Proving the ground-state spin of ions of spin 1/2 and 1 joined by a ligand at 80° as the hopping varies

The cluster has five orbitals and seven electrons, with model parameters in eV:
- ion A: orbital d₁ at ε = −1; U = 3
- ligand L: orbitals x and y at ε = −8; U = 4, J = 0.8
- ion B: orbitals d₁ and d₂ at ε = −3; U = 3, J = 0.5
Each atom has Σ εᵢnᵢ + U Σ nᵢ↑nᵢ↓, plus Kanamori's (U − 5J/2)nᵢnⱼ − 2J Sᵢ·Sⱼ + J(c†ᵢ↑c†ᵢ↓cⱼ↓cⱼ↑ + h.c.) for each pair of its orbitals. The hopping −t Σσ (c†ᵢσ cⱼσ + h.c.) has t = 0.77 for A(d₁)–L(x); t = −0.77 for B(d₁)–L(x); t = 0.92 for A(d₁)–L(y) and B(d₁)–L(y); t = 0.1 for A(d₁)–B(d₁).

Let H(λ) be this Hamiltonian with every hopping multiplied by λ. E(S) is the finite model's lowest energy with seven electrons and total spin S. Which spin is lowest at each point of 1 ≤ λ ≤ 2?

Lower bounds are rounded down, intervals where the spin is proved are rounded inwards, and those that contain a crossing outwards. Percentages come from the printed intervals.

Values on a grid prove nothing in between, but each E is a minimum of functions linear in λ, and so is concave. It therefore lies above the chord through any two lower bounds, between their points, and below the straight line ⟨H(λ)⟩ of any one trial state, whose slope is that state's hopping energy per unit λ. The lower bounds below come from verified Cholesky factorizations (the numbers of multiplets are 40 for S = 1/2 and 10 for S = 3/2; 0.07 s in all), and the lines from the lowest state at each point, rounded upwards.

λ | E(1/2) ≥ | line above E(1/2) | E(3/2) ≥ | line above E(3/2)
1 | −22.5661 | −20.8524 − 1.7136λ | −22.5859 | −20.8296 − 1.7562λ
1.4 | −23.2974 | −20.604 − 1.9237λ | −23.3349 | −20.5796 − 1.9679λ
1.5 | −23.5076 | −19.1795 − 2.8853λ | −23.5336 | −20.5264 − 2.0047λ
1.53 | −23.5944 | −19.1591 − 2.8987λ | −23.5939 | −20.5111 − 2.0148λ
2 | −24.9987 | −18.8689 − 3.0648λ | −24.5713 | −20.3043 − 2.1334λ

The lines above E(1/2) from λ = 1.53 and 2 meet at λ ≈ 1.74714, at a height of −24.2235. The rival chord, under E(3/2), is at −24.0455 there and clears both ends too, so S = 1/2 on that whole interval. Between λ = 2 and 1.53, the chord under E(3/2) minus the line −18.8689 − 3.0648λ above E(1/2) goes from 0.4272 to −0.035856, which gives S = 1/2 from 2 down to 1.567. The points were chosen one at a time, each near the middle of a long stretch that was still open. Using every interval's chords and the lines from its two ends, they decide this much:

point added | proved | share of the range left open
1 and 2 | S = 3/2 on (1, 1.02); S = 1/2 on (1.61, 2) | 59%
1.4 | S = 3/2 on (1, 1.44); S = 1/2 on (1.58, 2) | 14%
1.5 | S = 3/2 on (1, 1.526); S = 1/2 on (1.533, 2) | 0.70%
1.53 | S = 3/2 on (1, 1.5292); S = 1/2 on (1.5298, 2) | 0.060%

The quartet and the doublet cross somewhere in 1.5292 ≤ λ ≤ 1.5298. At λ = 1.53 their lines' slopes are −2.0148 and −2.8987, so raising λ favours the doublet.